Sturmian bounds for H₆⁵⁺ as a piece of the diamond lattice

Nuclei 1–6, each of charge 1, are fixed at (0,1,3), (1,0,2), (2,1,1), (3,2,2), (3,4,0) and (4,3,1), in units of 2/√3. An electron in ℝ³, at distances r₁, …, r₆ from them, has H = −½Δ − 1/r₁ − … − 1/r₆ in atomic units. We enclose its ground energy E.

Bounds are rounded outwards (lower ones down, upper ones up), and the ratios Mv/v up for E's lower bound and down for its upper one. Gaps and percentages of −E come from the printed bounds.

The point group C₂ makes the sites within {1,5}, {2,6} and {3,4} equivalent. The table gives the distances Rᵢⱼ, the potential of the other charges Zⱼ, and ⟨H⟩ (rounded up) in each nucleus's own 1s orbital. Distances, overlaps and matrices are shown rounded, but used unrounded.
site | to 1 | to 2 | to 3 | to 4 | to 5 | to 6 | Σ Zⱼ/Rᵢⱼ | 1s energy
1 | 0 | 2 | 3.27 | 3.83 | 6 | 5.66 | 1.41 | −1.88
2 | 2 | 0 | 2 | 3.27 | 5.66 | 5.03 | 1.68 | −2.12
3 | 3.27 | 2 | 0 | 2 | 3.83 | 3.27 | 1.87 | −2.31
Site 3 gives E ≤ −2.31, and merging all 6 units of charge gives E ≥ −18.

In the inner product of −½Δ + k²/2, k/rᵢ = Σₙ Pᵢₙ/n, where Pᵢₙ projects on the n² Sturmians of shell n about site i (hydrogen orbitals, all with exponent k). So H ≥ −k²/2 exactly when K = Σ ZᵢPᵢₙ/n is at most k (Birman–Schwinger). Past shell N, replacing 1/n by 1/(N+1) raises K and gives a lower bound on E, while replacing it by 0 gives an upper bound. As Σₙ Pᵢₙ = 1, either leaves a finite matrix.

For N = 1, K ≤ 3 + ½Σ ZᵢPᵢ₁, and that sum's nonzero eigenvalues are those of Mᵢⱼ = S(Rᵢⱼ)Zⱼ, with the overlap S(R) = (1+kR)e^(−kR). For a positive v, the top one lies between the least and greatest (Mv)ᵢ/vᵢ (Collatz–Wielandt). At k = 3.55, S(2) = 0.0067 and the rest are under 0.0005. With v = 1 the greatest ratio is 1.014. So K ≤ 3 + 1.014/2 ≤ 3.55, and E ≥ −6.30125.
For the upper bound, K ≥ Σ ZᵢPᵢ₁. At k = 1.45, S(2) = 0.215, S(3.27) = 0.050, S(3.83) = 0.025, S(5.03) = 0.0056, S(5.66) = 0.0025 and S(6) = 0.0016. Here are M, with its columns summed over equivalent sites, and a v:
M | 1,5 | 2,6 | 3,4 | v | Mv/v
1 | 1.002 | 0.217 | 0.076 | 2 | 1.478
2 | 0.217 | 1.006 | 0.265 | 3 | 1.503
3 | 0.076 | 0.265 | 1.215 | 4 | 1.451
So K reaches 1.451 ≥ 1.45, and E ≤ −1.05125.

More shells, with k tuned, give these bounds in interval arithmetic. Only functions invariant under C₂ are needed, as the ground state is positive.
N | functions | tail 6/(N+1) | lower | upper | gap/(−E) | time
1 | 3 | 3 | −6.15 | −1.06 | 201% | 20 ms
2 | 15 | 2 | −3.68 | −1.50 | 86% | 20 ms
3 | 42 | 3/2 | −2.91 | −1.89 | 40% | 20 ms
4 | 90 | 6/5 | −2.68 | −2.17 | 20% | 30 ms
6 | 273 | 6/7 | −2.562 | −2.465 | 3.8% | 70 ms
8 | 612 | 2/3 | −2.544 | −2.512 | 1.3% | 0.3 s
12 | 1950 | 6/13 | −2.5364 | −2.5274 | 0.36% | 4.1 s
From N = 8 to 12 the gap falls like N^−3.1. The upper bound passes site 3's −2.31 by N = 6. An uncertified Ritz calculation in 294 Gaussians gives −2.5331.

A cut only misprices the weight beyond it. Here, uncertified, are the N = 12 trial state's weights ⟨Pᵢₙ⟩ in percent, the Gaussians' ⟨1/rᵢ⟩ = −∂E/∂Zᵢ, and the same derivative of the N = 2 lower bound.
site | n=1 | 2 | 3 | 4 | 5 | 6 | 7 | n>7 | ⟨1/rᵢ⟩ | at N=2
1 | 1.1 | 3.9 | 11.6 | 21.8 | 25.9 | 19.0 | 8.0 | 8.7 | 0.314 | 0.919
2 | 7.4 | 13.7 | 22.1 | 24.2 | 16.3 | 8.0 | 3.5 | 4.8 | 0.462 | 1.13
3 | 30.3 | 30.2 | 21.9 | 11.7 | 3.2 | 1.1 | 0.4 | 1.2 | 0.785 | 1.32
So ⟨−½Δ⟩ ≈ −2.533 + 2×0.314 + 2×0.462 + 2×0.785 ≈ 0.59. Cutting only some sites from 8 shells to 2 drops the lower bound from −2.544 to −2.965 for {1,5} (17% of −E), −2.796 for {2,6} (10%) and −2.647 for {3,4} (4.1%).

Taking one nucleus away, with the others fixed, releases its repulsion less the rise in E:
removed | N | new E | repulsion lost | net energy released
1 | 8 | [−2.261, −2.238] | [1.4107, 1.4108] | [1.112, 1.145]
2 | 8 | [−2.198, −2.170] | [1.6816, 1.6817] | [1.315, 1.353]
3 | 8 | [−2.018, −1.976] | [1.8734, 1.8735] | [1.313, 1.365]
These bounds don't decide whether losing 2 or 3 releases most.